Testing a trial state with one node for a quadratic-plus-quartic potential in three dimensions

(a) A particle in three dimensions has H = −∇² + V with V = r⁴/4 + r²/4 (ħ²/2m = 1). E₀ < E₁ < … are its levels with angular momentum ℓ = 1. Writing ψ = rYf(r), with Y a spherical harmonic, makes f a radial function in 5 dimensions, with ∇²f = f″ + 4f′/r and weight r⁴. The state f = (r² − 3)φ with φ = r e^(−r²) has as many nodes as the eigenfunction of E₁, and mean energy C. Prove or refute the claim E₁ ≤ C.
(b) As in (a), with V = r⁴/4 + r²/2 and f = (r² − 8/3)φ.

Bounds are rounded outwards (lower ones down, upper ones up), and C is rounded towards E₁. Gaps and percentages come from the rounded numbers as printed.

(a) The variational principle covers the trial state only if it is orthogonal to the exact lowest state. Here f′/φ = −2r³ + 9r − 3/r. Averaging over the normalized φ², ⟨rⁿ⁺²⟩/⟨rⁿ⟩ = (n + 7)/4, so ⟨1/r²⟩ = 4/5, ⟨r²⟩ = 7/4, ⟨r⁴⟩ = 63/16, ⟨r⁶⟩ = 693/64 and ⟨r⁸⟩ = 9009/256. Then
  norm = ⟨r⁴ − 6r² + 9⟩ = 63/16 − 21/2 + 9 = 39/16
  kinetic = ⟨4r⁶ − 36r⁴ + 93r² − 54 + 9/r²⟩ = 693/16 − 567/4 + 651/4 − 54 + 36/5 = 1401/80
  potential = ⟨r⁸/4 − 5r⁶/4 + 3r⁴/4 + 9r²/4⟩ = 9009/1024 − 3465/256 + 189/64 + 63/16 = 2205/1024
so C = (1401/80 + 2205/1024)/(39/16) = 33563/4160 < 8.07.

The harmonic potential V₀ = 16r²/9 has levels eₙ = (4/3)(4n + 5). Since
  V − V₀ + 19/8 = r⁴/4 − 55r²/36 + 19/8 = (1/4)(r² − 55/18)² + 53/1296 ≥ 0
min–max gives E₁ ≥ 12 − 19/8 = 77/8. That exceeds C, so the claim is false.

A second Ritz value is always an upper bound. Take φ = r^(1/4) e^(−3r²/4) and the orthogonal χ = (r² − 11/6)φ. Matrix elements are taken as (g, Hh) = ∫(g′h′ + Vgh). Averaging over the normalized φ², ⟨rⁿ⁺²⟩/⟨rⁿ⟩ = (2n + 11)/6, so ⟨1/r²⟩ = 6/7, ⟨r²⟩ = 11/6, ⟨r⁴⟩ = 55/12, ⟨r⁶⟩ = 1045/72 and ⟨r⁸⟩ = 24035/432. Then
  (φ, Hφ) = ⟨r⁴/4 + 5r²/2 − 3/4 + 1/(16r²)⟩ = 55/48 + 55/12 − 3/4 + 3/56 = 1691/336
  (φ, Hχ) = ⟨r⁶/4 + 49r⁴/24 − 25r²/3 + 31/16 − 11/(96r²)⟩ = 1045/288 + 2695/288 − 275/18 + 31/16 − 11/112 = −19/42
  (χ, Hχ) = ⟨r⁸/4 + 19r⁶/12 − 2171r⁴/144 + 3919r²/144 − 55/12 + 121/(576r²)⟩ = 24035/1728 + 19855/864 − 119405/1728 + 43109/864 − 55/12 + 121/672 = 13387/1008
  ‖χ‖² = ⟨r⁴ − 11r²/3 + 121/36⟩ = 55/12 − 121/18 + 121/36 = 11/9
The Ritz values solve (E − 1691/336)(E − 1217/112) = 361/2156, so E₀ ≤ 2671/336 − √((35/12)² + 361/2156) < 5.01 and E₁ ≤ 2671/336 + √((35/12)² + 361/2156) < 10.90.

So 9.62 ≤ E₁ ≤ 10.90, a gap of 22% of the spacing E₁ − E₀ (5.84). Numerically (uncertified) E₁ ≈ 10.833. On the same scale the lower bound misses it by 21%, and the upper by 1.1%.

(b) Here f′/φ = −2r³ + 25r/3 − 8/(3r). Averaging over the normalized φ², ⟨rⁿ⁺²⟩/⟨rⁿ⟩ = (n + 7)/4, so ⟨1/r²⟩ = 4/5, ⟨r²⟩ = 7/4, ⟨r⁴⟩ = 63/16, ⟨r⁶⟩ = 693/64 and ⟨r⁸⟩ = 9009/256. Then
  norm = ⟨r⁴ − 16r²/3 + 64/9⟩ = 63/16 − 28/3 + 64/9 = 247/144
  kinetic = ⟨4r⁶ − 100r⁴/3 + 721r²/9 − 400/9 + 64/(9r²)⟩ = 693/16 − 525/4 + 5047/36 − 400/9 + 256/45 = 9721/720
  potential = ⟨r⁸/4 − 5r⁶/6 − 8r⁴/9 + 32r²/9⟩ = 9009/1024 − 1155/128 − 7/2 + 56/9 = 23009/9216
so C = (9721/720 + 23009/9216)/(247/144) < 9.33.

The harmonic potential V₀ = 9r²/4 has levels eₙ = (3/2)(4n + 5). Since
  V − V₀ + 49/16 = r⁴/4 − 7r²/4 + 49/16 = (1/4)(r² − 7/2)² ≥ 0
min–max gives E₁ ≥ 27/2 − 49/16 = 167/16. That exceeds C, so the claim is false.

Take φ = e^(−3r²/4) and the orthogonal χ = (r² − 5/3)φ. Averaging over the normalized φ², ⟨rⁿ⁺²⟩/⟨rⁿ⟩ = (n + 5)/3, so ⟨r²⟩ = 5/3, ⟨r⁴⟩ = 35/9, ⟨r⁶⟩ = 35/3 and ⟨r⁸⟩ = 385/9. Then
  (φ, Hφ) = ⟨r⁴/4 + 11r²/4⟩ = 35/36 + 55/12 = 50/9
  (φ, Hχ) = ⟨r⁶/4 + 7r⁴/3 − 91r²/12⟩ = 35/12 + 245/27 − 455/36 = −35/54
  (χ, Hχ) = ⟨r⁸/4 + 23r⁶/12 − 521r⁴/36 + 779r²/36⟩ = 385/36 + 805/36 − 18235/324 + 3895/108 = 1040/81
  ‖χ‖² = ⟨r⁴ − 10r²/3 + 25/9⟩ = 35/9 − 50/9 + 25/9 = 10/9
The Ritz values solve (E − 50/9)(E − 104/9) = 245/648, so E₀ ≤ 77/9 − √(3² + 245/648) = 77/9 − √12154/36 < 5.50 and E₁ ≤ 77/9 + √(3² + 245/648) = 77/9 + √12154/36 < 11.62.

So 10.43 ≤ E₁ ≤ 11.62, a gap of 20% of the spacing E₁ − E₀ (6.07). Numerically (uncertified) E₁ ≈ 11.542. On the same scale the lower bound misses it by 18%, and the upper by 1.3%.